9 repelling beads joined by 9 springs

Classical beads a to i move in three dimensions. Each of the springs ab, bc, cd, cg, de, dg, ef, gh, hi has the energy r²/2, and each of the 36 pairs of beads adds 1/r, r being their distance. Springs can cross. Enclose the lowest energy E₀.

Bounds are rounded outwards (lower ones down, upper ones up), the best c down, and energies in other dimensions up. Gaps come from the printed bounds.

For any w > 0, 1/r ≥ m(w) − wr²/2 with m = (3/2)w^(1/3), and equality at w = 1/r³. Giving each pair a weight w leaves Σ m(w) plus a quadratic form in the positions, with the matrix Ω = L − L(w), where L is the springs' graph Laplacian and L(w) that of the weights. So Ω ⪰ 0 proves E₀ ≥ Σ m(w).

Equal weights. The degrees are 1, 2, 3, 3, 2, 1, 3, 2, 1, and det(λ − L) = λ(λ − 1)(λ − 3)(λ³ − 7λ² + 12λ − 3)². Its lowest nonzero root, 0.3004, must cover the eigenvalue 9w of L(w), so w = 0.03337 (rounded down) and E₀ ≥ 17.38.

Paths. There are 9, 9, 9, 6, 3 pairs at graph distances D = 1, 2, 3, 4, 5. Try w = c/D³. By Cauchy–Schwarz a pair's r² is at most D times the sum of r² along a shortest path, so it loads each spring there by c/D², shared equally among such paths. The loads, divided by c, are
bc de gh: 1 + 3/4 + 4/9 + 4/16 + 2/25 = 2.5244
cd cg dg: 1 + 2/4 + 3/9 + 2/16 + 1/25 = 1.9983
ab ef hi: 1 + 1/4 + 2/9 + 2/16 + 2/25 = 1.6772
Loads up to 1 keep Ω ⪰ 0, so c ≈ 0.3961. The unrounded c gives m ≈ 1.10163, 0.55082, 0.36721, 0.27541, 0.22033 and E₀ ≥ 20.49. Testing Ω directly allows c = 0.4827, for 21.88.

Free weights. E is convex in the Gram matrix of the beads, so its minimum in 8 dimensions is easy to find, and its unrounded distances give the best w, here rounded down.
pairs | D | r | w | m
ab ef hi | 1 | 1.165 | 0.633 | 1.28793
bc de gh | 1 | 1.415 | 0.352 | 1.05910
cd cg dg | 1 | 1.253 | 0.508 | 1.19687
ac df gi | 2 | 2.580 | 0.0582 | 0.58130
bd bg ce ch dh eg | 2 | 2.578 | 0.0583 | 0.58163
ad ag cf ci di fg | 3 | 3.718 | 0.0194 | 0.40305
be bh eh | 3 | 3.705 | 0.0196 | 0.40443
ae ah bf bi ei fh | 4 | 4.749 | 0.00933 | 0.31578
af ai fi | 5 | 5.722 | 0.00533 | 0.26202
Ω has the diagonal 0.241, 0.841, 1.418, 1.418, 0.841, 0.241, 1.418, 0.841, 0.241, and exact elimination finds only the positive pivots 0.241, 0.281, 0.291, 1.03, 0.519, 0.001, 0.154, 0.006. So E₀ ≥ 22.1777. Weights of 14 digits (<0.01 s) give 22.185834, and with the best of 150 descents in 3D,
22.185834 ≤ E₀ ≤ 22.185835.

Relative to the upper bound, the gap is 22% with equal weights, 7.6% with paths, 1.4% with the best c and under 0.0001% with free weights. The relaxed optimum spans 2 dimensions (numerically), with Σx² = 24.0, 24.0 along its principal axes. In a ground state the form ½ Σ Ω_ij x_i·x_j of the 14-digit weights can't exceed their gap, 1×10⁻⁶. Past its lowest 3, the eigenvalues of that Ω exceed 0.22, so the squared distances from a plane sum to at most 1×10⁻⁵. In 1D the best found is 26.699.